Shooting with a truncated series for a Coulomb-plus-quadratic potential in two dimensions

(a) A particle in two dimensions has H = −∇² + V with V = r²/20 − 4/r (ħ²/2m = 1). E₀ is its lowest energy with angular momentum ℓ = 1. Enclose E₀ with a few terms of a Taylor series.
(b) As in (a), with V = r²/5 − 4/r.
(c) As in (a), with V = 2r² − 4/r.

(a) Writing ψ = re^(iθ)f(r) makes f a radial function in 4 dimensions, with ∇²f = f″ + 3f′/r and weight r³.

Solve (H − E)Pφ = 0 by a series P = Σcₙrⁿ with c₀ = 1, and cut it off, leaving (H − E)Pφ = Rφ. If P > 0 and R ≥ 0, Barta's inequality gives E₀ ≥ E. If R ≤ 0 up to a first zero of P, then Pφ cut off there is a trial state, and E₀ ≤ E.

With E = −9/5 and φ = e^(−3r/2), n(n + 2)cₙ = (3n − 5/2)cₙ₋₁ − (9/20)cₙ₋₂ + (1/20)cₙ₋₄. So c₁ = (1/2)/3 = 1/6 and c₂ = (7/12 − 9/20)/8 = 1/60. Stopping there,
  P = r²/60 + r/6 + 1 > 0
  R = r⁴/1200 + r³/120 + 17r²/400 + r/30 ≥ 0
so E₀ ≥ −9/5 = −1.8.

With E = −8/5 and φ = e^(−3r/2), n(n + 2)cₙ = (3n − 5/2)cₙ₋₁ − (13/20)cₙ₋₂ + (1/20)cₙ₋₄. So c₁ = (1/2)/3 = 1/6, c₂ = (7/12 − 13/20)/8 = −1/120 and c₃ = (−13/240 − 13/120)/15 = −13/1200. Stopping there,
  P(7) = 1 + 7/6 − 49/120 − 4459/1200 < 0
  −R = 13r⁵/24000 + r⁴/2400 − 123r³/8000 + 19r²/400 = r²(r − 3)²(13r/24000 + 11/3000) + 7r³/4000 + 29r²/2000 ≥ 0 up to r = 7
so E₀ ≤ −8/5 = −1.6.

So −1.800 ≤ E₀ ≤ −1.600, a gap of 10% of the kinetic energy (2.00). Numerically (uncertified) E₀ ≈ −1.6499. On the same scale the lower bound misses it by 7.5%, and the upper by 2.5%.

(b) With E = −3/2 and φ = e^(−2r), n(n + 2)cₙ = (4n − 2)cₙ₋₁ − (5/2)cₙ₋₂ + (1/5)cₙ₋₄. So c₁ = 2/3 and c₂ = (4 − 5/2)/8 = 3/16. Stopping there,
  P = 3r²/16 + 2r/3 + 1 > 0
  R = 3r⁴/80 + 2r³/15 − 43r²/160 + 5r/24 = r(r − 1)²(3r/80 + 5/24) + 53r²/480 ≥ 0
so E₀ ≥ −3/2 = −1.5.

With E = −5/4 and φ = e^(−3r/2), n(n + 2)cₙ = (3n − 5/2)cₙ₋₁ − cₙ₋₂ + (1/5)cₙ₋₄. So c₁ = (1/2)/3 = 1/6, c₂ = (7/12 − 1)/8 = −5/96 and c₃ = (−65/192 − 1/6)/15 = −97/2880. Stopping there,
  P(4) = 1 + 2/3 − 5/6 − 97/45 < 0
  −R = 97r⁵/14400 + r⁴/96 − 193r³/2880 + 391r²/5760 = (97/14400)r³(r − 3/2)² + (49/1600)r²(r − 4/3)² + r²(43/3200 − 29r/57600) ≥ 0 up to r = 4
so E₀ ≤ −5/4 = −1.25.

So −1.500 ≤ E₀ ≤ −1.250, a gap of 10% of the kinetic energy (2.45). Numerically (uncertified) E₀ ≈ −1.3412. On the same scale the lower bound misses it by 6.5%, and the upper by 3.7%.

(c) With E = −1 and φ = e^(−5r/2), n(n + 2)cₙ = (5n − 3/2)cₙ₋₁ − (21/4)cₙ₋₂ + 2cₙ₋₄. So c₁ = (7/2)/3 = 7/6 and c₂ = (119/12 − 21/4)/8 = 7/12. Stopping there,
  P = 7r²/12 + 7r/6 + 1 > 0
  R = 7r⁴/6 + 7r³/3 − 17r²/16 + 7r/4 = r(r − 2/3)²(7r/6 + 35/9) + 173r²/48 + 7r/324 ≥ 0
so E₀ ≥ −1.

With E = 0 and φ = e^(−3r/2), n(n + 2)cₙ = (3n − 5/2)cₙ₋₁ − (9/4)cₙ₋₂ + 2cₙ₋₄. So c₁ = (1/2)/3 = 1/6, c₂ = (7/12 − 9/4)/8 = −5/24, c₃ = (−65/48 − 3/8)/15 = −83/720 and c₄ = (−1577/1440 + 15/32 + 2)/24 = 989/17280. Stopping there,
  P = 989r⁴/17280 − 83r³/720 − 5r²/24 + r/6 + 1 = (r − 5/2)²(989r²/17280 + 58r/375 + 4/25) + 7009r³/432000 + 16343r²/345600 > 0
  R = 989r⁶/8640 − 83r⁵/360 − 4189r⁴/7680 + 45209r³/34560 = r³(r − 2)²(989r/8640 + 1829/8640) + (1/64)r³(r − 16/3)² + 233r⁴/23040 + 13r³/768 ≥ 0
so E₀ ≥ 0.

With E = 2 and φ = e^(−3r/2), n(n + 2)cₙ = (3n − 5/2)cₙ₋₁ − (17/4)cₙ₋₂ + 2cₙ₋₄. So c₁ = (1/2)/3 = 1/6 and c₂ = (7/12 − 17/4)/8 = −11/24. Stopping there,
  P(2) = 1 + 1/3 − 11/6 < 0
  −R = 11r⁴/12 − r³/3 − 379r²/96 + 59r/16 = r(r − 4/3)²(11r/12 + 4459/2304) + (45/256)r(r − 32/27)² ≥ 0 up to r = 2
so E₀ ≤ 2.

With E = 3/2 and φ = e^(−5r/2), n(n + 2)cₙ = (5n − 3/2)cₙ₋₁ − (31/4)cₙ₋₂ + 2cₙ₋₄. So c₁ = (7/2)/3 = 7/6, c₂ = (119/12 − 31/4)/8 = 13/48, c₃ = (117/32 − 217/24)/15 = −517/1440 and c₄ = (−19129/2880 − 403/192 + 2)/24 = −9707/34560. Stopping there,
  P(2) = 1 + 7/3 + 13/12 − 517/180 − 9707/2160 < 0
  −R = 9707r⁶/17280 + 517r⁵/720 − 375797r⁴/138240 + 20525r³/13824 = r³(r − 1)²(9707r/17280 + 7271/8640) + r³(r − 4/5)² + 403r⁴/138240 + 367r³/115200 ≥ 0 up to r = 2
so E₀ ≤ 3/2 = 1.5.

So 0.00 ≤ E₀ ≤ 1.50, a gap of 32% of the kinetic energy (4.63). Numerically (uncertified) E₀ ≈ 0.795. On the same scale the lower bounds −1.00 and 0.00 miss it by 39% and 17%, and the upper bounds 2.00 and 1.50 by 26% and 15%.